The equation of state of the attractive Hubbard model on the chain

Spin-½ electrons move on an infinite one-dimensional lattice. The bonds are j–(j+1). Each site has two bonds.

  H = −Σ_bonds t T_ij + Σ_sites U d_i,

with T_ij = Σ_σ (c†_iσ c_jσ + h.c.), n_i = n_i↑ + n_i↓ and d_i = n_i↑ n_i↓. Here t = 1 and U = −4. Let e(n) be the ground-state energy per site at n electrons per site. What do bounds on it prove about the chemical potential, the charge gap at n = 1 and phase separation?

Bounds are rounded outwards (lower ones down, upper ones up), and the lines' intercepts down. Percentages come from the printed numbers.

Lower bounds come from Anderson's argument. In a symmetry-averaged state equivalent terms have equal means, so one cell of H − μ Σ n_i has the same mean as any cluster operator h with the same total coefficient for each type of term. That mean is at least the lowest level of h over all particle numbers. The coefficients are optimized on the sites 0 1 2 3, and then on 0 1 2 3 4 5 6 7, there with T_ij and S_i·S_j allowed on further pairs (S_i the spin at i), in 9 s a point. Upper bounds are from matrix-product states of bond dimension up to 56. The gap between the two is given relative to the energy that the upper bound gains over uncorrelated sites, filled at random so as to minimize just the on-site terms.

At n = 1, with sites numbered from 1 as listed, the coefficients on four sites, at μ = −1.92, round to
  h = −0.5(T_12 + T_34)/2 − 0.5 T_23 − 0.35(d_1 + d_4)/2 − 3.65(d_2 + d_3)/2 + 0.14(n_1 + n_4)/2 + 1.78(n_2 + n_3)/2.
With 0, 1, 2, … electrons the lowest levels are about 0.00, −0.07, −0.62, −0.63, −0.760, −0.66, −0.69, −0.19, −0.16. The proved minimum gives e ≥ −0.7602 − 1.92 = −2.6802.

The table's other lower bounds, including all those on 8 sites, come from separate certificates that are not shown. Unless stated otherwise, what follows uses the better lower bound in each row. Each certificate holds at every density, as a line of slope μ below e(n).
n | lower bound, 4 sites | lower bound, 8 sites | upper bound | uncorrelated sites | gap | the better bound's line
1/4 | −0.7259 | −0.7078 | −0.7043 | −0.5000 | 1.7% | −0.0013 − 2.826n
1/3 | −0.9678 | −0.9398 | −0.9359 | −0.6667 | 1.4% | −0.0145 − 2.776n
1/2 | −1.4517 | −1.3978 | −1.3885 | −1.0000 | 2.4% | −0.0473 − 2.701n
2/3 | −1.8826 | −1.8300 | −1.8189 | −1.3333 | 2.3% | −0.1387 − 2.537n
3/4 | −2.0912 | −2.0378 | −2.0226 | −1.5000 | 2.9% | −0.2386 − 2.399n
1 | −2.6802 | −2.5915 | −2.5736 | −2.0000 | 3.1% | −0.6105 − 1.981n
5/4 | −3.0913 | −3.0378 | −3.0226 | −2.5000 | 2.9% | −1.0653 − 1.578n
Exactly, e(0) = 0 and e(2) = −4.

Since e is convex, its slopes on either side of n lie between those of any chords to a lower and a higher density. The best chords give:
  n = 1/4: μ ≥ (−0.7078 − 0)/0.25 ≥ −2.84 and μ ≤ (−0.9359 + 0.7078)/(1/12) ≤ −2.73
  n = 1/3: μ ≥ (−0.9398 − 0)/(1/3) ≥ −2.82 and μ ≤ (−1.3885 + 0.9398)/(1/6) ≤ −2.69
  n = 1/2: μ ≥ (−1.3978 + 0.9359)/(1/6) ≥ −2.78 and μ ≤ (−1.8189 + 1.3978)/(1/6) ≤ −2.52
  n = 2/3: μ ≥ (−1.8300 + 1.3885)/(1/6) ≥ −2.65 and μ ≤ (−2.0226 + 1.8300)/(1/12) ≤ −2.31
  n = 3/4: μ ≥ (−2.0378 + 1.3885)/0.25 ≥ −2.60 and μ ≤ (−2.5736 + 2.0378)/0.25 ≤ −2.14
  n = 1: μ ≥ (−2.5915 + 2.0226)/0.25 ≥ −2.28 and μ ≤ (−3.0226 + 2.5915)/0.25 ≤ −1.72
  n = 5/4: μ ≥ (−3.0378 + 2.5736)/0.25 ≥ −1.86 and μ ≤ (−4 + 3.0378)/0.75 ≤ −1.28
The charge gap at n = 1, the jump of the slope, is at most −1.72 + 2.28 = 0.56. Chords cannot show that it is positive.

If two densities coexist, e is linear between them. That rules out these pairs, and any that enclose them:
  0 and 1/2: mixed with weights 1/2 and 1/2, they have energy at least −0.6989, but e(1/4) ≤ −0.7043;
  1/3 and 2/3: mixed with weights 1/2 and 1/2, they have energy at least −1.3849, but e(1/2) ≤ −1.3885;
  2/3 and 1: mixed with weights 3/4 and 1/4, they have energy at least −2.0204, but e(3/4) ≤ −2.0226;
  3/4 and 5/4: mixed with weights 1/2 and 1/2, they have energy at least −2.5378, but e(1) ≤ −2.5736;
  1 and 2: mixed with weights 3/4 and 1/4, they have energy at least −2.9437, but e(5/4) ≤ −3.0226.

At a given μ the density minimizes e − μn. A line a + sn and a trial value Φ of e − μn then require a + (s − μ)n ≤ Φ.
  At μ = −2.6 the state with n = 1/2 reaches −0.0885, so n ≥ (−0.0885 + 0.0145)/(−2.776 + 2.6) ≥ 0.42 and n ≤ (−0.0885 + 0.2386)/(−2.399 + 2.6) ≤ 0.75.
  At μ = −2.3 the state with n = 3/4 reaches −0.2976, so n ≥ (−0.2976 + 0.1387)/(−2.537 + 2.3) ≥ 0.67 and n ≤ (−0.2976 + 0.6105)/(−1.981 + 2.3) ≤ 0.99.
  At μ = −2.1 the state with n = 1 reaches −0.4736, so n ≥ (−0.4736 + 0.2386)/(−2.399 + 2.1) ≥ 0.78 and n ≤ (−0.4736 + 1.0653)/(−1.578 + 2.1) ≤ 1.14.
  At μ = −1.8 the state with n = 1 reaches −0.7736, so n ≥ (−0.7736 + 0.6105)/(−1.981 + 1.8) ≥ 0.90 and n ≤ (−0.7736 + 1.0653)/(−1.578 + 1.8) ≤ 1.32.